Raising a lower bound a few operators at a time: 5 electrons in 6 orbitals of Al₃ as a chain with spacing 2.55 Å and an angle of 110°

Al₃, as a chain with spacing 2.55 Å and an angle of 110°. It lies in the yz plane. We keep 5 electrons in 6 localized ROHF/cc-pVDZ orbitals of the doublet, and freeze the other 34. Filled in the mean field: 1 = s(Al1), 2 = σ(Al1–Al2). Half filled: 3 = σ(Al1–Al2–Al3). Empty: 4 = px(Al1), 5 = π*(Al1–Al2), 6 = σ*(Al1–Al2).

Let a_p and b_p remove an up and a down electron from orbital p, and E_pq = a_p†a_q + b_p†b_q. Then H = Σ h_pq E_pq + ½ Σ (pq|rs) (E_pq E_rs − δ_qr E_ps) is defined by these rounded integrals, with h_pq = h_qp and (pq|rs) = (qp|rs) = (rs|pq). Any others are set to zero. That can drop small repulsion integrals, apart from their mean field, which we add to h. With that and the rounding, this H is only a model of the active space. Energies are in millihartree.
h11 = −1321, h22 = −1474, h33 = −1052, h44 = −1155, h55 = −1102, h66 = −1004, h12 = −136, h13 = −16, h15 = −7, h16 = −102, h23 = −48, h25 = 25, h26 = −22, h35 = −79, h36 = −45, h56 = 18
(11|11) = 352, (11|22) = 231, (11|33) = 179, (11|44) = 310, (11|55) = 289, (11|66) = 258, (22|22) = 393, (22|33) = 252, (22|44) = 246, (22|55) = 246, (22|66) = 307, (33|33) = 239, (33|44) = 181, (33|55) = 198, (33|66) = 225, (44|44) = 319, (44|55) = 264, (44|66) = 251, (55|55) = 280, (55|66) = 247, (66|66) = 283
(12|12) = 12, (13|13) = 16, (14|14) = 64, (15|15) = 58, (16|16) = 34, (23|23) = 30, (24|24) = 12, (25|25) = 12, (26|26) = 51, (34|34) = 4, (35|35) = 30, (36|36) = 18, (45|45) = 16, (46|46) = 15, (56|56) = 16
(11|12) = 8, (11|13) = −25, (11|15) = 16, (11|16) = −8, (11|23) = 20, (11|25) = −13, (11|26) = 45, (11|35) = 46, (11|36) = 29, (11|56) = −3, (22|12) = 25, (22|13) = 16, (22|15) = −9, (22|16) = 48, (22|23) = 7, (22|25) = −3, (22|26) = −29, (22|36) = 6, (22|56) = −11, (33|12) = 8, (33|13) = 18, (33|16) = 23, (33|23) = 5, (33|25) = 9, (33|26) = −23, (33|35) = −17, (33|36) = −10, (33|56) = 6, (44|12) = 19, (44|13) = −15, (44|15) = 7, (44|16) = 17, (44|23) = 18, (44|25) = −13, (44|26) = 38, (44|35) = 39, (44|36) = 21, (44|56) = −4, (55|12) = 15, (55|13) = −9, (55|15) = 4, (55|16) = 16, (55|23) = 8, (55|25) = −11, (55|26) = 25, (55|35) = 34, (55|36) = 16, (55|56) = −5, (66|12) = 17, (66|13) = 3, (66|16) = 25, (66|23) = 12, (66|25) = −3, (66|26) = −2, (66|35) = 10, (66|36) = 7, (66|56) = −4
(12|13) = 4, (12|16) = 16, (12|23) = 8, (12|25) = −4, (12|26) = 10, (12|35) = 8, (13|15) = 14, (13|16) = 14, (13|23) = 2, (13|25) = 8, (13|26) = −11, (13|35) = −11, (13|36) = −3, (13|56) = 6, (14|24) = 14, (14|34) = −6, (14|46) = 14, (15|23) = 15, (15|25) = 6, (15|26) = 4, (15|36) = 7, (15|56) = 13, (16|36) = −3, (23|25) = −3, (23|26) = 11, (23|35) = 11, (23|56) = 11, (24|45) = −2, (24|46) = 12, (25|26) = −11, (25|35) = −10, (25|36) = 2, (25|56) = 8, (26|35) = 25, (26|36) = 11, (34|45) = 6, (34|46) = 2, (35|36) = 12

E₀ is the lowest energy of this finite-basis H for 5 electrons with total spin 1/2. ⟨H⟩ is linear in the moments γ_pq = ⟨E_pq⟩ and Γ(pq|rs) = ⟨E_pq E_rs⟩ − δ_qr γ_ps, the spin-free one- and two-electron reduced density matrices (RDMs). As H is real, we can take the state to be real, with γ_pq = γ_qp and Γ(pq|rs) = Γ(rs|pq) = Γ(qp|sr). Minimizing ⟨H⟩ over all values of the moments that meet a chosen set of necessary conditions is a semidefinite program, and gives a lower bound (the variational 2-RDM method, or bootstrap).

Our operators are the excitations E_pq, the triplet excitations M_pq = √6 b_p†a_q, the singlet pairs S_pq = b_q a_p + b_p a_q, the triplet pairs T_pq = √6 a_q a_p, the hole pairs S† and T†, and c_p = √2 a_p and c†. The square roots only clear fractions. Averaging a state over all directions of its spin leaves γ and Γ unchanged, so we always do so, for trial states too. Then γ and Γ determine the averages of our operators' products. Normal ordering gives
⟨E_pq†E_rs⟩ = δ_pr γ_qs + Γ(qp|rs)
⟨M_pq†M_rs⟩ = 3δ_pr γ_qs − Γ(qp|rs) − 2Γ(qs|rp)
⟨S_pq†S_rs⟩ = Γ(pr|qs) + Γ(ps|qr)
⟨T_pq†T_rs⟩ = Γ(pr|qs) − Γ(ps|qr)

The N-representability conditions that we impose are:
- Sum rules, two for the number of electrons and one for the total spin: Σ γ_pp = 5, Σ_r Γ(pq|rr) = 4γ_pq and Σ Γ(pq|qp) = −4.
- Box bounds: 0 ≤ γ_pp ≤ 2, 0 ≤ Γ(pp|qq) ≤ 4, and any other γ is within ±1 and Γ within ±2.
- ⟨A†A⟩ ≥ 0 for each single operator A above.
- The square O†O has ⟨O†O⟩ ≥ 0 for every real combination O of the operators in a chosen basis, so that their moment matrix ⟨A†B⟩ is positive semidefinite. It has a block for each type of operator, and the constant 1 counts as type E. Complete blocks give the P (S, T), Q (S†, T†) and G (E, M) conditions.

This H is small enough to diagonalize, so we do that first. To make a trial state, we take the main kets of the exact lowest state, and optimize and round their amplitudes. This trial state, which we don't normalize, gives an upper bound. In its kets, pq creates the singlet pair a_p†b_q† + a_q†b_p†, pp creates a_p†b_p†, and a lone p creates a_p†.
ψ = 100|11 22 3⟩ − 15|22 44 3⟩ − 12|22 55 3⟩ + 9|13 22 5⟩ − 6|11 66 3⟩ − 6|22 33 1⟩ + 4|11 35 2⟩ + 4|15 22 3⟩ + 3|11 22 5⟩ − 3|11 26 5⟩ + 3|11 33 2⟩ − 3|11 55 2⟩ − 3|12 33 5⟩ + 3|22 33 5⟩ − 3|22 44 1⟩ − 3|22 66 3⟩ − 2|11 23 5⟩ − 2|11 33 5⟩ + 2|11 33 6⟩ − 2|11 55 3⟩ + 2|22 33 6⟩ − 2|26 33 1⟩ − |11 44 3⟩ + |11 56 3⟩ + |11 66 2⟩ − |12 55 3⟩ − |12 66 3⟩ − |15 22 6⟩ − |35 44 2⟩ + |44 66 3⟩
Its energy is U ≈ −4209.159, and its correlation energy, counted from its first ket, is 28. The orbitals hold 1.91, 1.98, 1.00, 0.04, 0.05 and 0.01 electrons, each rounded separately. By the gap we mean U minus the lower bound, and by a gain or loss a rise or fall of the lower bound. We also solve with complete blocks beforehand, and use that bound and E₀ to judge our progress and decide when to stop.

We start from 36 operators, and add 25 by a quick search that, after each solve, takes the candidate with the highest estimated gain per operator. That gives this basis:
Complete blocks: S†, T†
Block S: all but S11, S12, S14, S15, S25, S34 and S45
Block T: all but T12, T24, T34 and T45
The bound is then −4374.1.

At each step we look for single operators or small groups that would rule out the current minimizer, and shortlist them, mainly by cheap estimates that use ψ. We try each candidate by solving again, and keep the one that raises the bound most per operator. Those that we show or work through are picked afterwards: the winner, and a sample that favours large gains and violations. Choices are made before rounding, and ties or very near ties are broken arbitrarily. Gains, losses and computed bounds follow from the rounded gaps, so a very small gain or loss shows as zero. Moments, matrix entries, weights and other diagnostics are each rounded from unrounded values, so they can disagree in the last digits, or show as zero when small. Numbers are computed in floating point unless they are called proved. Proved bounds are rounded outwards, and the windows between them come from the printed numbers, as do percentages. By the minimizer we mean the optimal moments, taken near their analytic centre if they aren't unique.

The dual solution is a certificate: it writes ⟨H⟩ as the bound plus nonnegative terms, such as weighted squares. A term's slack is its value in ψ, so the slacks add up to the gap and show where the bound, or ψ, falls short. In a tight certificate, an operator's square can therefore have a large weight only if the operator nearly annihilates ψ. A certificate's split into squares isn't unique, so squares that we quote in different places can come from different splits. If a square averages to −v at the minimizer, forcing it up to zero should raise the bound by about kv²/2, where k is its stiffness. A new operator often gains more than that, since it allows other squares too. One extra solve gives the stiffness of every square: 1/k = gᵀ(∇²Φ)⁻¹g, where g is the gradient of that average with respect to the independent moments, and Φ = −μ Σ log det is the interior-point solver's barrier, summed over the blocks and scalar inequalities, at the central path's point with μ = gap/200.

Step 1. The gap is 164.9. We try 17 candidates, and show 10.
Slack in each block or other part of the certificate, leaving out any that rounds to zero: single operators 1, S 14, S† 92, T 34, T† 24.
Terms with most slack, taking at most one from each block: the square of T36 + 0.63 T23 − 0.59 T56 + 0.51 T16 + … with weight 23 has 28; the square of S11† + 0.49 S36† + 0.48 S26† − 0.46 S23† + … with weight 30 has 27.
(a) The minimizer has Γ(11|16) = 0.57 (0.00 in ψ; coefficient −16 in ⟨H⟩, counting every term with this moment) and Γ(22|22) = 0.97 (1.97 in ψ). For A = E16, B = E11 and C = E22,
⟨A†A⟩ = γ66 + Γ(16|61) = 0.23
⟨A†B⟩ = γ16 + Γ(11|16) = 0.84, ⟨B†B⟩ = γ11 + Γ(11|11) = 2.77
⟨A†C⟩ = Γ(16|22) = −0.08, ⟨B†C⟩ = Γ(11|22) = 2.54, ⟨C†C⟩ = γ22 + Γ(22|22) = 2.37
So O = A − 0.8B + 0.8C has ⟨O†O⟩ = −1.2, against 0.12 in ψ.
Adding E11, E16 and E22 would give the enlarged matrix the lowest eigenvalue −0.53, whose eigenvector's square has stiffness 61, which suggests a gain of 8.6. They gain 4.0.
(b) The minimizer has Γ(23|56) = −0.35 (−0.01 in ψ; coefficient 22 in ⟨H⟩), Γ(26|53) = −0.15 (0.01 in ψ; coefficient 50 in ⟨H⟩), Γ(22|55) = 0.38, Γ(25|52) = 0.02, Γ(33|66) = 0.10 and Γ(36|63) = −0.07. For O = S36 + 0.7 S25,
⟨O†O⟩ = [Γ(33|66) + Γ(36|63)] + 0.49[Γ(22|55) + Γ(25|52)] + 1.4[Γ(23|56) + Γ(26|53)] = 0.03 + 0.20 − 0.70 = −0.47, against 0.033 in ψ.
Adding S25 would give eigenvalue −0.54 and stiffness 51, so we expect 7.4. It gains 10.1.
(c) The minimizer has Γ(11|26) = −0.72 (0.00 in ψ; coefficient 90 in ⟨H⟩) and Γ(12|61) = 0.42 (0.00 in ψ; coefficient 32 in ⟨H⟩). For A = T16, B = T36 and C = T12,
⟨A†A⟩ = Γ(11|66) − Γ(16|61) = 0.11
⟨A†B⟩ = Γ(13|66) − Γ(16|63) = 0.11, ⟨B†B⟩ = Γ(33|66) − Γ(36|63) = 0.17
⟨A†C⟩ = Γ(11|26) − Γ(12|61) = −1.14, ⟨B†C⟩ = Γ(13|26) − Γ(16|23) = 0.45, ⟨C†C⟩ = Γ(11|22) − Γ(12|21) = 3.46
So O = A − 0.5B + 0.4C has ⟨O†O⟩ = −0.50, against 0.92 in ψ.
Adding T12 would give eigenvalue −0.48 and stiffness 30, so we expect 3.5. It gains 3.6.
Gains from other candidates: E34 and E54 → 1.4; M35 and M44 → 2.5; M36, M44 and M56 → 1.2; S11 → 6.7; S12 → 5.6; S34 → 5.3; S45 → 4.0.
We keep S25, which takes a singlet pair from σ(Al1–Al2) and π*(Al1–Al2). Since S25 takes an electron from the nearly empty π*(Al1–Al2), it nearly annihilates ψ, and its square averages to only 0.043 there. The new certificate has S25 in the square of S36 + 0.9 S25 + 0.52 S16 − 0.36 S23 + …, with weight 14, and its cross terms with S25 supply 25 of the coefficient 50 of Γ(26|53) in ⟨H⟩.

Step 2. The gap is 154.8. We try 16 candidates, and show 10.
(a) The minimizer has Γ(34|46) = −0.71 (0.00 in ψ; coefficient 4 in ⟨H⟩), Γ(36|44) = −0.29 (0.00 in ψ; coefficient 42 in ⟨H⟩), Γ(33|44) = 0.65, Γ(34|43) = −0.02, Γ(44|66) = 0.22 and Γ(46|64) = −0.17. For O = S46 + 0.8 S34,
⟨O†O⟩ = [Γ(44|66) + Γ(46|64)] + 0.64[Γ(33|44) + Γ(34|43)] + 1.6[Γ(34|46) + Γ(36|44)] = 0.05 + 0.40 − 1.60 = −1.15, against 0.01 in ψ.
Adding S34 would give eigenvalue −0.90 and stiffness 30, so we expect 12. It gains 6.3.
(b) The minimizer has Γ(11|16) = 0.53 (0.00 in ψ; coefficient −16 in ⟨H⟩), Γ(16|16) = −0.48 (−0.06 in ψ; coefficient 34 in ⟨H⟩), Γ(11|11) = 1.42, Γ(11|66) = 0.11, Γ(16|61) = 0.03, Γ(16|66) = 0.00 and Γ(66|66) = 0.08. For O = S16 − 0.9 S66 − 0.6 S11,
⟨O†O⟩ = [Γ(11|66) + Γ(16|61)] + 1.62Γ(66|66) + 0.72Γ(11|11) − 3.6Γ(16|66) − 2.4Γ(11|16) + 2.16Γ(16|16) = 0.14 + 0.13 + 1.02 + 0.00 − 1.27 − 1.04 = −1.02, against 1.3 in ψ.
Adding S11 would give eigenvalue −0.80 and stiffness 28, so we expect 9.0. It gains 7.6.
(c) The minimizer has Γ(34|45) = −0.89 (0.00 in ψ; coefficient 12 in ⟨H⟩), γ44 = 0.42, γ55 = 0.44, Γ(33|55) = 0.51, Γ(35|44) = −0.14, Γ(35|53) = −0.11 and Γ(44|44) = 0.19. For O = M35 − 0.9 M44,
⟨O†O⟩ = [3γ55 − 2Γ(33|55) − Γ(35|53)] + 0.81[3γ44 − 3Γ(44|44)] + 1.8[2Γ(34|45) + Γ(35|44)] = 0.41 + 0.56 − 3.46 = −2.49, against 0.06 in ψ.
Adding M35 and M44 would give eigenvalue −1.4 and stiffness 6.5, so we expect 6.4. They gain 2.6.
Gains from other candidates: E11, E16 and E22 → 4.6; S12 → 5.8; S14 → 0.1; S15 → 3.8; S45 → 5.4; T12 → 4.2; T34 → 0.5.
We keep S11, which takes a singlet pair from s(Al1).

Step 3. The gap is 147.2. We try 16 candidates, and show 4.
The off-diagonal moments that lower the minimizer's energy most, relative to ψ, are γ12 = 0.25 (0.01 in ψ; coefficient −272 in ⟨H⟩), Γ(11|26) = −0.42 (0.00 in ψ; coefficient 90 in ⟨H⟩), γ16 = 0.12 (0.00 in ψ; coefficient −204 in ⟨H⟩) and Γ(26|33) = 0.43 (0.01 in ψ; coefficient −46 in ⟨H⟩).
Gains from some candidates: E34 and E54 → 2.4; M35, M44 and M65 → 7.1; S34 → 6.6; S45 → 5.8.
A larger group can help where its members can't. So when progress is slow, we may also add many of a block's operators at once, and repeatedly drop those that the certificate needs least. Of the groups along the way that are small enough for one step (never over 14) and keep over 15% of the gain that the pruning starts with, we take the one that gains most per operator. Blocks that are hardly violated or lack fewer than four operators are left out. A dash means that the operators added gain too little to be worth pruning, or that pruning left no such group.
block | lowest eigenvalue if complete | missing operators | gain from all | group left by pruning | its gain | per operator
E | −1.3 | 37 | 126.6 | 1, E11, E13, E26, E35, E44, E53, E55, E62 | 50.5 | 5.6
M | −4.1 | 36 | 60.1 | M11, M16, M21, M35, M44 | 18.8 | 3.8
S | −1.0 | 5 | 31.9 | S12, S34, S45 | 26.1 | 8.7
T | −0.88 | 4 | 6.6 | – | – | –
We keep S12, S34 and S45.

Step 4. The gap is 121.1. We try 13 candidates, and show 4.
Terms with most slack: the square of T36 − 0.62 T56 + 0.6 T23 − 0.42 T26 + … with weight 23 has 25; the square of S16 − 0.95 S66 − 0.77 S36 − 0.64 S11 + … with weight 7.6 has 17.
Gains from some candidates: E11, E26 and E33 → 2.9; S14 → 3.8; S15 → 2.1; T12 → 4.5.
We again try pruning whole blocks.
block | lowest eigenvalue if complete | missing operators | gain from all | group left by pruning | its gain | per operator
E | −1.2 | 37 | 100.8 | 1, E11, E13, E15, E26, E35, E36, E44, E53, E55, E62 | 59.2 | 5.4
M | −1.2 | 36 | 38.0 | M11, M21 | 5.8 | 2.9
T | −0.62 | 4 | 8.9 | – | – | –
We keep the constant, E11, E13, E15, E26, E35, E36, E44, E53, E55 and E62.

Step 5. The gap is 61.9. We try 27 candidates, and show 8.
Off the diagonal, the energy is lowered most by γ12 = 0.13 (0.01 in ψ; coefficient −272 in ⟨H⟩), γ35 = 0.15 (0.04 in ψ; coefficient −158 in ⟨H⟩), Γ(15|15) = −0.52 (−0.22 in ψ; coefficient 58 in ⟨H⟩) and Γ(14|14) = −0.51 (−0.28 in ψ; coefficient 64 in ⟨H⟩).
The minimizer has Γ(15|15) = −0.52 (−0.22 in ψ; coefficient 58 in ⟨H⟩), Γ(15|51) = −0.11 (−0.02 in ψ; coefficient 58 in ⟨H⟩), Γ(15|36) = −0.27 (−0.02 in ψ; coefficient 14 in ⟨H⟩), γ11 = 1.62, γ55 = 0.20, γ66 = 0.08, Γ(15|63) = −0.02 and Γ(36|63) = 0.04. For O = E15 + 0.5 E36 + 0.4 E51,
⟨O†O⟩ = [γ55 + Γ(15|51)] + 0.25[γ66 + Γ(36|63)] + 0.16[γ11 + Γ(15|51)] + Γ(15|63) + 0.8Γ(15|15) + 0.4Γ(15|36) = 0.090 + 0.030 + 0.242 − 0.020 − 0.416 − 0.108 = −0.182, against 0.15 in ψ.
Adding E51 would give eigenvalue −0.20 and stiffness 170, so we expect 3.4. It gains 5.1.
Other candidates:
add | lowest eigenvector of the enlarged matrix | eigenvalue −v | eigenvector's square in ψ | k | kv²/2 | gain
E25 | 0.8 E25 − 0.5 E44 − 0.3 E15 − 0.2 E13 + … | −0.36 | 0.028 | 38 | 2.5 | 6.0
E32 | 0.7 E15 + 0.4 E32 − 0.4 E35 + 0.2 E26 + … | −0.24 | 0.24 | 50 | 1.4 | 2.9
E56 | 0.7 E56 + 0.4 E15 − 0.4 E35 + 0.3 E26 + … | −0.072 | 0.022 | 200 | 0.5 | 1.3
E65 | 0.7 E15 + 0.6 E65 + 0.2 E13 − 0.1 E35 + … | −0.15 | 0.041 | 68 | 0.8 | 1.3
S14 | 0.7 S14 − 0.5 S34 + 0.4 S46 − 0.2 S24 + … | −0.49 | 0.006 | 58 | 7.0 | 4.9
S15 | 0.7 S15 + 0.4 S56 − 0.3 S66 + 0.3 S36 + … | −0.38 | 0.018 | 23 | 1.7 | 3.4
T12 | 0.7 T35 + 0.6 T36 − 0.3 T56 − 0.2 T12 + … | −0.17 | 0.32 | 66 | 1.0 | 1.9
We keep E25, which moves an electron from π*(Al1–Al2) to σ(Al1–Al2). Since E25 puts an electron into the nearly full σ(Al1–Al2), it nearly annihilates ψ, and its square averages to only 0.0045 there. The new certificate has E25 in the square of E26 + 0.95 E44 − 0.7 E25 − 1.88 + …, with weight 14, and its cross terms with E25 supply −19 of the coefficient −26 of Γ(25|44) in ⟨H⟩.

Step 6. The gap is 55.9. We try 27 candidates, and show 8.
Terms with most slack: the square of S11† + 0.45 S12† − 0.32 S16† + 0.32 S44† + … with weight 35 has 9; the square of S66 + 0.55 S36 + 0.52 S11 + 0.46 S55 + … with weight 9.1 has 7.
(a) The minimizer has Γ(13|26) = 0.41 (0.04 in ψ; coefficient −22 in ⟨H⟩), γ11 = 1.63, γ66 = 0.08, Γ(13|31) = −0.62 and Γ(26|62) = 0.00. For O = E26 − 0.4 E31,
⟨O†O⟩ = [γ66 + Γ(26|62)] + 0.16[γ11 + Γ(13|31)] − 0.8Γ(13|26) = 0.080 + 0.162 − 0.328 = −0.086, against 0.14 in ψ.
Adding E31 would give eigenvalue −0.17 and stiffness 78, so we expect 1.1. It gains 3.7.
(b) The minimizer has Γ(14|43) = 0.40 (0.00 in ψ; coefficient −12 in ⟨H⟩), Γ(11|44) = 0.15, Γ(13|44) = 0.00, Γ(14|41) = −0.15, Γ(33|44) = 0.39 and Γ(34|43) = −0.25. For O = S14 − 0.8 S34,
⟨O†O⟩ = [Γ(11|44) + Γ(14|41)] + 0.64[Γ(33|44) + Γ(34|43)] − 1.6[Γ(13|44) + Γ(14|43)] = 0.00 + 0.09 − 0.64 = −0.55, against 0.008 in ψ.
Adding S14 would give eigenvalue −0.47 and stiffness 57, so we expect 6.3. It gains 4.8.
Gains from other candidates: E12 → 2.3; E23 → 0.6; E32 and E51 → 7.6; E63 → 1.9; M11 and M21 → 5.3; S15 → 2.3.
We keep S14, which takes a singlet pair from s(Al1) and px(Al1).

Step 7. The gap is 51.1. We try 26 candidates, and show 12.
(a) The minimizer has Γ(13|26) = 0.391 (0.04 in ψ; coefficient −22 in ⟨H⟩), Γ(16|23) = −0.219 (−0.02 in ψ; coefficient 0 in ⟨H⟩), Γ(36|63) = 0.021 (−0.006 in ψ; coefficient 18 in ⟨H⟩), Γ(11|22) = 3.25, Γ(12|21) = −1.56 and Γ(33|66) = 0.080. For O = T36 − 0.1 T12,
⟨O†O⟩ = [Γ(33|66) − Γ(36|63)] + 0.01[Γ(11|22) − Γ(12|21)] − 0.2[Γ(13|26) − Γ(16|23)] = 0.0590 + 0.0481 − 0.1220 = −0.0149, against 0.064 in ψ.
Adding T12 would give eigenvalue −0.15 and stiffness 86, so we expect 1.0. It gains 1.6.
(b) The minimizer has Γ(15|23) = −0.42 (−0.03 in ψ; coefficient 30 in ⟨H⟩), Γ(15|15) = −0.49 (−0.22 in ψ; coefficient 58 in ⟨H⟩), γ11 = 1.67, γ33 = 1.00, γ55 = 0.18, Γ(15|32) = 0.01, Γ(15|51) = −0.09 and Γ(23|32) = −0.97. For O = E23 + 0.9 E15 + 0.5 E51,
⟨O†O⟩ = [γ33 + Γ(23|32)] + 0.81[γ55 + Γ(15|51)] + 0.25[γ11 + Γ(15|51)] + 1.8Γ(15|32) + Γ(15|23) + 0.9Γ(15|15) = 0.03 + 0.07 + 0.40 + 0.02 − 0.42 − 0.44 = −0.34, against 0.29 in ψ.
Adding E23 and E51 would give eigenvalue −0.30 and stiffness 57, so we expect 2.6. They gain 6.9, and separately they gain 0.5 and 3.3.
(c) The minimizer has Γ(13|26) = 0.39 (0.04 in ψ; coefficient −22 in ⟨H⟩). For A = E26, B = E31 and C = E35,
⟨A†A⟩ = γ66 + Γ(26|62) = 0.09
⟨A†B⟩ = Γ(13|26) = 0.39, ⟨B†B⟩ = γ11 + Γ(13|31) = 0.95
⟨A†C⟩ = Γ(26|53) = 0.03, ⟨B†C⟩ = γ15 + Γ(13|35) = 0.35, ⟨C†C⟩ = γ55 + Γ(35|53) = 0.19
So O = A − 0.5B + 0.5C has ⟨O†O⟩ = −0.16, against 0.17 in ψ.
Adding E31 would give eigenvalue −0.17 and stiffness 73, so we expect 1.1. It gains 4.0.
Gains from other candidates: E12 → 2.0; E16 → 2.9; E22 → 0.2; E52 → 0.5; E63 → 1.9; E65 → 0.9; M11 and M21 → 6.5; M16, M21 and M55 → 0.9; S15 → 2.1.
We keep E31, which moves an electron from s(Al1) to σ(Al1–Al2–Al3).

Step 8. The gap is 47.1. We try 25 candidates, and show 7.
Slack by part: single operators 1.2, E 5.9, S 10.6, S† 18.6, T 5.3, T† 5.5.
(a) The minimizer has Γ(15|23) = −0.41 (−0.03 in ψ; coefficient 30 in ⟨H⟩), Γ(15|15) = −0.49 (−0.22 in ψ; coefficient 58 in ⟨H⟩), γ11 = 1.68, γ33 = 1.00, γ55 = 0.18, Γ(15|32) = −0.01, Γ(15|51) = −0.10 and Γ(23|32) = −0.98. For O = E23 + 0.9 E15 + 0.5 E51,
⟨O†O⟩ = [γ33 + Γ(23|32)] + 0.81[γ55 + Γ(15|51)] + 0.25[γ11 + Γ(15|51)] + 1.8Γ(15|32) + Γ(15|23) + 0.9Γ(15|15) = 0.02 + 0.06 + 0.40 − 0.02 − 0.41 − 0.44 = −0.39, against 0.29 in ψ.
Adding E23 and E51 would give eigenvalue −0.30 and stiffness 63, so we expect 2.8. They gain 7.1, and separately they gain 0.6 and 3.1.
(b) The minimizer has Γ(15|23) = −0.41 (−0.03 in ψ; coefficient 30 in ⟨H⟩) and Γ(13|35) = 0.30 (0.15 in ψ; coefficient −22 in ⟨H⟩). For A = T35, B = T36, C = T13 and D = T12,
⟨A†A⟩ = Γ(33|55) − Γ(35|53) = 0.137
⟨A†B⟩ = Γ(33|56) − Γ(35|63) = −0.043, ⟨B†B⟩ = Γ(33|66) − Γ(36|63) = 0.072
⟨A†C⟩ = Γ(13|35) − Γ(15|33) = 0.412, ⟨B†C⟩ = Γ(13|36) − Γ(16|33) = 0.03, ⟨C†C⟩ = Γ(11|33) − Γ(13|31) = 2.34
⟨A†D⟩ = Γ(13|25) − Γ(15|23) = 0.53, ⟨B†D⟩ = Γ(13|26) − Γ(16|23) = 0.09, ⟨C†D⟩ = Γ(11|23) − Γ(12|31) = −0.20, ⟨D†D⟩ = Γ(11|22) − Γ(12|21) = 4.75
So O = A + 0.6B − 0.2C − 0.1D has ⟨O†O⟩ = −0.044, against 0.16 in ψ.
Adding T12 would give eigenvalue −0.076 and stiffness 77, so we expect 0.2. It gains 0.6.
Gains from other candidates: E32 → 2.8; E32, E51 and E65 → 9.3; E33 → 0.4; E51 → 3.1; M11 and M21 → 7.0.
We keep E23 and E51.

Step 9. The gap is 40.0. We try 23 candidates, and show 8.
add | eigenvector | −v | in ψ | k | kv²/2 | gain
E12 | 0.6 E15 − 0.4 E44 + 0.3 E12 + 0.4 + … | −0.028 | 0.017 | 430 | 0.2 | 2.0
E14, E24, E41 | 0.9 E14 + 0.4 E24 + 0.3 E41 | −0.14 | 0.062 | 190 | 1.9 | 3.0
E14, E41 | E14 + 0.3 E41 | −0.10 | 0.049 | 160 | 0.8 | 1.0
E61 | 0.7 E35 − 0.4 E13 − 0.1 E61 − 0.3 + … | −0.019 | 0.060 | 520 | 0.1 | 1.0
E65 | 0.6 E15 + 0.6 E65 + 0.4 E23 + 0.2 E13 + … | −0.12 | 0.048 | 130 | 0.9 | 2.1
M11, M21 | 0.8 M11 + 0.7 M21 | −0.58 | 0.019 | 19 | 3.2 | 7.7
S15 | 0.7 S15 + 0.4 S56 − 0.3 S44 + 0.3 S36 + … | −0.26 | 0.013 | 22 | 0.7 | 2.0
T34 | 0.9 T46 − 0.3 T34 + 0.3 T14 | −0.056 | 0.0057 | 64 | 0.1 | 0.3
We keep M11 and M21. The new certificate has M11 in the square of M21 + 0.87 M11, with weight 16.

Step 10. The gap is 32.3. We try 29 candidates, and show 9.
Terms with most slack: the square of E26 + 0.84 E11 + 0.74 E44 − 1.74 + … with weight 52 has 5; the square of S11† + 0.42 S12† − 0.41 S16† + 0.33 S22† + … with weight 40 has 5; the square of S66 − 0.6 S16 + 0.55 S36 + 0.41 S26 + … with weight 13 has 5.
(a) The minimizer has Γ(44|56) = 0.14 (0.00 in ψ; coefficient −8 in ⟨H⟩), Γ(45|64) = −0.13 (0.00 in ψ; coefficient 0 in ⟨H⟩), Γ(44|55) = 0.00, Γ(44|66) = 0.04, Γ(45|54) = 0.00 and Γ(46|64) = −0.03. For O = T45 − 0.9 T46,
⟨O†O⟩ = [Γ(44|55) − Γ(45|54)] + 0.81[Γ(44|66) − Γ(46|64)] − 1.8[Γ(44|56) − Γ(45|64)] = 0.00 + 0.06 − 0.49 = −0.43, against 0.001 in ψ.
Adding T45 would give eigenvalue −0.24 and stiffness 8.4, so we expect 0.2. It gains 0.3.
(b) The minimizer has Γ(15|15) = −0.36 (−0.22 in ψ; coefficient 58 in ⟨H⟩) and Γ(15|51) = −0.056 (−0.023 in ψ; coefficient 58 in ⟨H⟩). For A = E15, B = E16, C = E51 and D = E11,
⟨A†A⟩ = γ55 + Γ(15|51) = 0.094
⟨A†B⟩ = γ56 + Γ(15|61) = 0.040, ⟨B†B⟩ = γ66 + Γ(16|61) = 0.072
⟨A†C⟩ = Γ(15|15) = −0.360, ⟨B†C⟩ = Γ(15|16) = 0.037, ⟨C†C⟩ = γ11 + Γ(15|51) = 1.67
⟨A†D⟩ = γ15 + Γ(11|15) = −0.11, ⟨B†D⟩ = γ16 + Γ(11|16) = 0.08, ⟨C†D⟩ = Γ(11|15) = −0.07, ⟨D†D⟩ = γ11 + Γ(11|11) = 3.42
So O = A − 0.6B + 0.2C + 0.05D has ⟨O†O⟩ = −0.023, against 0.023 in ψ.
Adding E16 would give eigenvalue −0.087 and stiffness 210, so we expect 0.8. It gains 2.6.
(c) The minimizer has γ11 = 1.724 (1.91 in ψ), Γ(11|13) = 0.216 (0.06 in ψ; coefficient −50 in ⟨H⟩), Γ(11|11) = 1.694, Γ(11|33) = 1.57 and Γ(13|31) = −0.69. For O = M11 + 0.2 M31,
⟨O†O⟩ = [3γ11 − 3Γ(11|11)] + 0.04[3γ11 − 2Γ(11|33) − Γ(13|31)] − 1.2Γ(11|13) = 0.090 + 0.109 − 0.259 = −0.060, against 0.10 in ψ.
Adding M31 would give eigenvalue −0.075 and stiffness 37, so we expect 0.1. It gains 0.6.
Gains from other candidates: E22, E33 and E65 → 3.1; E33 → 0.8; E61 → 0.9; E63 → 0.7; M16 and M55 → 2.9; S15 → 2.0.
We keep E16, which moves an electron from σ*(Al1–Al2) to s(Al1).

Step 11. The gap is 29.72. We try 30 candidates, and show 10.
Slack by part: single operators 0.5, E 8.0, M 0.5, S 6.2, S† 10.5, T 3.1, T† 0.9.
Off the diagonal, the energy is lowered most by γ12 = 0.07 (0.01 in ψ; coefficient −272 in ⟨H⟩), γ35 = 0.10 (0.04 in ψ; coefficient −158 in ⟨H⟩) and Γ(16|22) = −0.09 (0.00 in ψ; coefficient 96 in ⟨H⟩).
add | eigenvector | −v | in ψ | k | kv²/2 | gain
E21 | 0.7 E21 − 0.5 E26 − 0.3 E36 + 0.3 E35 + … | −0.090 | 0.021 | 75 | 0.30 | 0.75
E33 | 0.6 E33 + 0.5 E15 − 0.4 E16 − 0.3 + … | −0.10 | 0.039 | 81 | 0.41 | 1.11
E52 | 0.5 E23 − 0.5 E25 + 0.4 E15 − 0.1 E52 + … | −0.020 | 0.059 | 790 | 0.16 | 1.09
M12, M16, M55 | 0.6 M16 − 0.6 M55 + 0.4 M11 − 0.2 M12 + … | −0.36 | 0.040 | 17 | 1.1 | 3.29
M15 | 0.7 M11 + 0.7 M21 − 0.2 M15 | −0.012 | 0.020 | 330 | 0.02 | 0.12
M16, M55 | 0.7 M55 − 0.6 M16 − 0.4 M11 + … | −0.33 | 0.034 | 20 | 1.1 | 2.75
M26 | 0.6 M21 − 0.6 M26 + 0.6 M11 | −0.12 | 0.020 | 72 | 0.52 | 1.44
M44 | 0.7 M11 + 0.6 M21 − 0.4 M44 | −0.052 | 0.016 | 170 | 0.23 | 0.63
S15 | 0.7 S15 + 0.5 S56 + 0.3 S36 − 0.2 S44 + … | −0.28 | 0.010 | 47 | 1.8 | 4.44
T45 | 0.7 T46 − 0.7 T45 + 0.05 T14 | −0.18 | 0.001 | 11 | 0.18 | 0.40
We keep S15, which takes a singlet pair from s(Al1) and π*(Al1–Al2).

Step 12. The gap is 25.28. We try 30 candidates, and show 11.
(a) The minimizer has γ11 = 1.80 (1.91 in ψ) and Γ(14|42) = −0.11 (0.00 in ψ; coefficient 28 in ⟨H⟩). For A = M21, B = M44 and C = M11,
⟨A†A⟩ = 3γ11 − 2Γ(11|22) − Γ(12|21) = 0.09
⟨A†B⟩ = −Γ(12|44) − 2Γ(14|42) = 0.10, ⟨B†B⟩ = 3γ44 − 3Γ(44|44) = 0.06
⟨A†C⟩ = −3Γ(11|12) = −0.08, ⟨B†C⟩ = −Γ(11|44) − 2Γ(14|41) = 0.05, ⟨C†C⟩ = 3γ11 − 3Γ(11|11) = 0.08
So O = A − B + 0.8C has ⟨O†O⟩ = −0.21, against 0.032 in ψ.
Adding M44 would give eigenvalue −0.081 and stiffness 76, so we expect 0.25. It gains 0.97.
(b) The minimizer has Γ(15|23) = −0.29 (−0.03 in ψ; coefficient 30 in ⟨H⟩), Γ(15|15) = −0.34 (−0.22 in ψ; coefficient 58 in ⟨H⟩), γ11 = 1.80, γ22 = 1.89, γ55 = 0.121, Γ(15|32) = 0.05, Γ(15|51) = −0.043 and Γ(23|32) = −0.94. For O = E15 + 0.3 E32 + 0.2 E51,
⟨O†O⟩ = [γ55 + Γ(15|51)] + 0.09[γ22 + Γ(23|32)] + 0.04[γ11 + Γ(15|51)] + 0.6Γ(15|23) + 0.4Γ(15|15) + 0.12Γ(15|32) = 0.078 + 0.086 + 0.070 − 0.174 − 0.136 + 0.006 = −0.070, against 0.088 in ψ.
Adding E32 would give eigenvalue −0.092 and stiffness 200, so we expect 0.85. It gains 2.41.
Gains from other candidates: E14 and E24 → 0.33; E32, E33 and E56 → 4.15; E65 → 0.76; M25, M26 and M44 → 2.91; M26 → 1.09; M51 → 0.10; T12 → 0.23; T24 → 0.05; T45 → 0.59.
We keep E32, which moves an electron from σ(Al1–Al2) to σ(Al1–Al2–Al3).

Step 13. The gap is 22.87. We try 30 candidates, and show 8.
Terms with most slack: the square of E26 + 0.82 E11 + 0.69 E44 − 1.66 + … with weight 57 has 4.2; the square of S11† + 0.7 S12† + 0.4 S22† + 0.23 S44† + … with weight 43 has 3.6.
(a) The minimizer has γ11 = 1.79 (1.91 in ψ) and Γ(12|61) = −0.06 (0.00 in ψ; coefficient 32 in ⟨H⟩). For A = M21, B = M26 and C = M11,
⟨A†A⟩ = 3γ11 − 2Γ(11|22) − Γ(12|21) = 0.13
⟨A†B⟩ = 3γ16 − Γ(12|26) − 2Γ(16|22) = 0.11, ⟨B†B⟩ = 3γ66 − 2Γ(22|66) − Γ(26|62) = 0.08
⟨A†C⟩ = −3Γ(11|12) = −0.12, ⟨B†C⟩ = −Γ(11|26) − 2Γ(12|61) = 0.07, ⟨C†C⟩ = 3γ11 − 3Γ(11|11) = 0.11
So O = A − B + 0.9C has ⟨O†O⟩ = −0.26, against 0.057 in ψ.
Adding M26 would give eigenvalue −0.095 and stiffness 81, so we expect 0.37. It gains 1.09.
(b) The minimizer has Γ(44|56) = 0.08 (0.00 in ψ; coefficient −8 in ⟨H⟩), Γ(45|64) = −0.08 (0.00 in ψ; coefficient 0 in ⟨H⟩), Γ(44|55) = 0.02, Γ(44|66) = 0.00, Γ(45|54) = −0.02 and Γ(46|64) = 0.00. For O = T46 − 0.9 T45,
⟨O†O⟩ = [Γ(44|66) − Γ(46|64)] + 0.81[Γ(44|55) − Γ(45|54)] − 1.8[Γ(44|56) − Γ(45|64)] = 0.00 + 0.03 − 0.29 = −0.26, against 0.001 in ψ.
Adding T45 would give eigenvalue −0.14 and stiffness 18, so we expect 0.18. It gains 0.40.
Gains from other candidates: E21 → 0.41; E33 → 0.73; E56 → 0.77; E65 → 0.65; M12 → 0.17; M16 → 1.01.
We keep M26, which moves an electron from σ*(Al1–Al2) to σ(Al1–Al2) and flips its spin. The new certificate has M26 in the square of M11 + 0.99 M21 − 0.35 M26, with weight 20, and its cross terms with M26 supply 28 of the coefficient 32 of Γ(12|61) in ⟨H⟩.

Step 14. The gap is 21.78. We try 30 candidates, and show 9.
Off the diagonal, the energy is lowered most by γ12 = 0.07 (0.01 in ψ; coefficient −272 in ⟨H⟩), γ35 = 0.10 (0.04 in ψ; coefficient −158 in ⟨H⟩), Γ(11|13) = 0.20 (0.06 in ψ; coefficient −50 in ⟨H⟩) and Γ(14|14) = −0.37 (−0.28 in ψ; coefficient 64 in ⟨H⟩).
add | eigenvector | −v | in ψ | k | kv²/2 | gain
E12 | 0.5 E36 − 0.4 E12 − 0.4 E13 − 0.3 E15 + … | −0.026 | 0.033 | 260 | 0.09 | 0.31
E14, E41 | E14 + 0.2 E41 | −0.060 | 0.0086 | 450 | 0.81 | 0.66
E21 | 0.6 E21 + 0.5 E35 − 0.4 E23 − 0.3 E26 + … | −0.040 | 0.022 | 130 | 0.10 | 0.30
E65 | 0.7 E23 + 0.5 E65 + 0.3 E25 + 0.3 E35 + … | −0.044 | 0.028 | 330 | 0.32 | 0.76
E66 | 0.6 E26 − 0.3 E15 + 0.3 E66 − 0.5 + … | −0.0087 | 0.0087 | 3600 | 0.14 | 0.76
M16 | 0.7 M11 + 0.6 M21 + 0.4 M16 − 0.2 M26 | −0.031 | 0.017 | 330 | 0.16 | 0.64
M25, M35 | 0.7 M25 − 0.5 M26 + 0.5 M35 + 0.2 M21 + … | −0.10 | 0.034 | 34 | 0.17 | 0.33
M44 | 0.7 M44 − 0.5 M11 − 0.5 M21 − 0.09 M26 | −0.10 | 0.009 | 67 | 0.34 | 0.94
T45 | 0.7 T45 − 0.7 T46 + 0.03 T14 | −0.12 | 0.001 | 21 | 0.15 | 0.27
We keep M44, which flips the spin in px(Al1). The new certificate has M44 in the square of M11 + 0.85 M21 − 0.72 M44 + …, with weight 10, and its cross terms with M44 supply 24 of the coefficient 28 of Γ(14|42) in ⟨H⟩.

Step 15. The gap is 20.84. We try 29 candidates, and show 8.
Slack by part: single operators 0.1, E 5.8, M 0.9, S 5.4, S† 5.6, T 2.4, T† 0.6.
add | eigenvector | −v | in ψ | k | kv²/2 | gain
E12 | 0.4 E23 + 0.4 E13 + 0.4 E12 − 0.4 E36 + … | −0.030 | 0.045 | 240 | 0.11 | 0.40
E21, E33, E56 | 0.6 E33 − 0.4 E21 + 0.4 E15 + 0.3 E56 + … | −0.12 | 0.032 | 96 | 0.69 | 2.40
E56 | 0.6 E56 + 0.4 E15 − 0.4 E44 + 0.3 E36 + … | −0.032 | 0.023 | 280 | 0.14 | 0.85
E63 | 0.7 E15 + 0.4 E26 − 0.3 E25 + 0.1 E63 + … | −0.014 | 0.036 | 490 | 0.05 | 0.69
M16 | 0.7 M11 + 0.5 M21 + 0.4 M16 − 0.3 M44 + … | −0.036 | 0.015 | 350 | 0.23 | 0.80
M22 | 0.8 M44 − 0.5 M26 − 0.4 M22 − 0.2 M11 + … | −0.030 | 0.012 | 66 | 0.03 | 0.18
M25 | 0.7 M25 + 0.5 M21 + 0.4 M11 − 0.3 M26 + … | −0.089 | 0.021 | 50 | 0.20 | 0.54
T45 | 0.7 T45 − 0.7 T46 + 0.04 T14 | −0.14 | 0.001 | 21 | 0.21 | 0.39
We keep E56, which moves an electron from σ*(Al1–Al2) to π*(Al1–Al2).

With 29 operators added, the bound is −4229.15 and the gap is 19.99. We stop here to keep the program small.

To judge what completing one block would gain, we can add up kv²/2 over the negative eigenvectors that it would have at the last minimizer:
block | lowest eigenvalue | Σ kv²/2 | gain
E | −0.10 | 1.5 | 5.79
M | −0.18 | 1.7 | 5.46
T | −0.034 | 0.05 | 0.19
Completing every block, which gives all of P, Q and G, would leave a gap of 10.31. Adding the T1 and T2 conditions as well, ⟨O†O + OO†⟩ ≥ 0 for every cubic O, would leave 2.842.

To see which of the first 14 choices still matter, we take each out of the final basis in turn:
operators | gain when added | loss if removed now
S25 | 10.1 | 0.75
S11 | 7.6 | 8.57
S12, S34, S45 | 26.1 | 23.5
1, E11, E13, E15, E26, E35, E36, E44, E53, E55, E62 | 59.2 | 85.3
E25 | 6.0 | 6.99
S14 | 4.8 | 10.1
E31 | 4.0 | 4.39
E23, E51 | 7.1 | 6.05
M11, M21 | 7.7 | 9.93
E16 | 2.6 | 3.63
S15 | 4.44 | 3.28
E32 | 2.41 | 2.46
M26 | 1.09 | 1.40
M44 | 0.94 | 1.04

A cheaper search takes the candidate with the highest score per operator at each step, without trying the others. Let −v be the lowest eigenvalue that the candidate's block would have at the minimizer, and s the average in ψ of that eigenvector's square. To offset the factors √6, we divide the violations in blocks M, T and T† by 3 before comparing them. From the same start, each score picks up to 16 operators, and stops sooner if it finds no candidate that fits. These are its picks, and the gap after each:
By the violation v: S45 → 160.9; S11 → 153.5; S34 → 141.1; S25 → 128.6; S12 → 121.1; S14 → 117.3; S15 → 115.3; M11 and M21 → 109.1; M12 and M16 → 105.5; T12 → 100.4; T34 → 99.3; T24 and T45 → 96.3; M35 → 95.7.
By the relative violation v/(v + s): T45 → 164.5; S45 → 160.8; S34 → 151.5; T34 → 148.5; S14 → 141.5; S15 → 137.0; S25 → 128.0; T24 → 127.1; S11 → 117.6; M11 and M21 → 111.9; M16 → 110.0; M44 → 108.0; M23 → 107.1; M26 → 106.1; M22 → 104.7.
By their product v²/(v + s): S45 → 160.9; S34 → 151.7; S11 → 141.1; S25 → 128.6; S14 → 124.1; S15 → 121.7; S12 → 115.3; M11 and M21 → 109.1; M12 and M16 → 105.5; T24 and T45 → 103.7; T34 → 102.0; E12 and E16 → 99.8.
By the estimate kv²/2, capped at gap × v/(v + s): S34 → 159.6; S25 → 148.5; S45 → 140.0; S11 → 128.6; S12 → 121.1; T12 → 116.6; S14 → 113.1; M11 and M21 → 105.4; M16 → 102.4; M44 → 100.5; M35 → 98.4; E11, E26, E33 and E62 → 90.4.
The search above, which also added many operators at once and pruned them, left 61.9 after 16 operators.

The sum-of-squares certificate for the conditions that we chose, rounded to rational numbers and verified in exact arithmetic, proves E₀ ≥ −4229.15. These are some of its main squares:
weight | operator | slack
81 | E26 + 0.62 E11 + 0.49 E55 − 1.25 + … | 3.1
53 | S11† + 0.59 S12† + 0.19 S44† + 0.15 S55† + … | 2.3
45 | E15 + 0.4 E36 + 0.35 E56 + 0.19 E51 + … | 1.2
30 | S66 + 0.31 S26 + 0.14 S11 + 0.12 S33 + … | 1.4
23 | S44 + 0.23 S11 + 0.13 S35 − 0.12 S13 + … | 0.6
16 | E11 + 0.98 E55 + 0.74 E35 − 1.95 + … | 1.0
To see why S11† and S44† go together, note that S11†|22 44 3⟩ = S44†|11 22 3⟩. These kets have amplitudes −15 and 100 in ψ, so they cancel in S11† + 0.15 S44†. Its square averages to 0.065 in ψ, against 0.15 for S11† alone.
Note that E15|22 55 3⟩ = E51|11 22 3⟩. These kets have amplitudes −12 and 100 in ψ, so they cancel in E15 + 0.12 E51. Its square averages to 0.0029 in ψ, against 0.029 for E15 alone.
Note that S44|22 44 3⟩ = S11|11 22 3⟩. These kets have amplitudes −15 and 100 in ψ, so they cancel in S44 + 0.15 S11. Its square averages to 0.0043 in ψ, against 0.089 for S44 alone.

With the trial state, we have proved −4229.15 ≤ E₀ ≤ −4209.15, a window of 20.00, or 71% of ψ's correlation energy. Our earlier diagonalization gave E₀ ≈ −4210.51, so the lower bound is off by 18.64 and the upper by 1.36.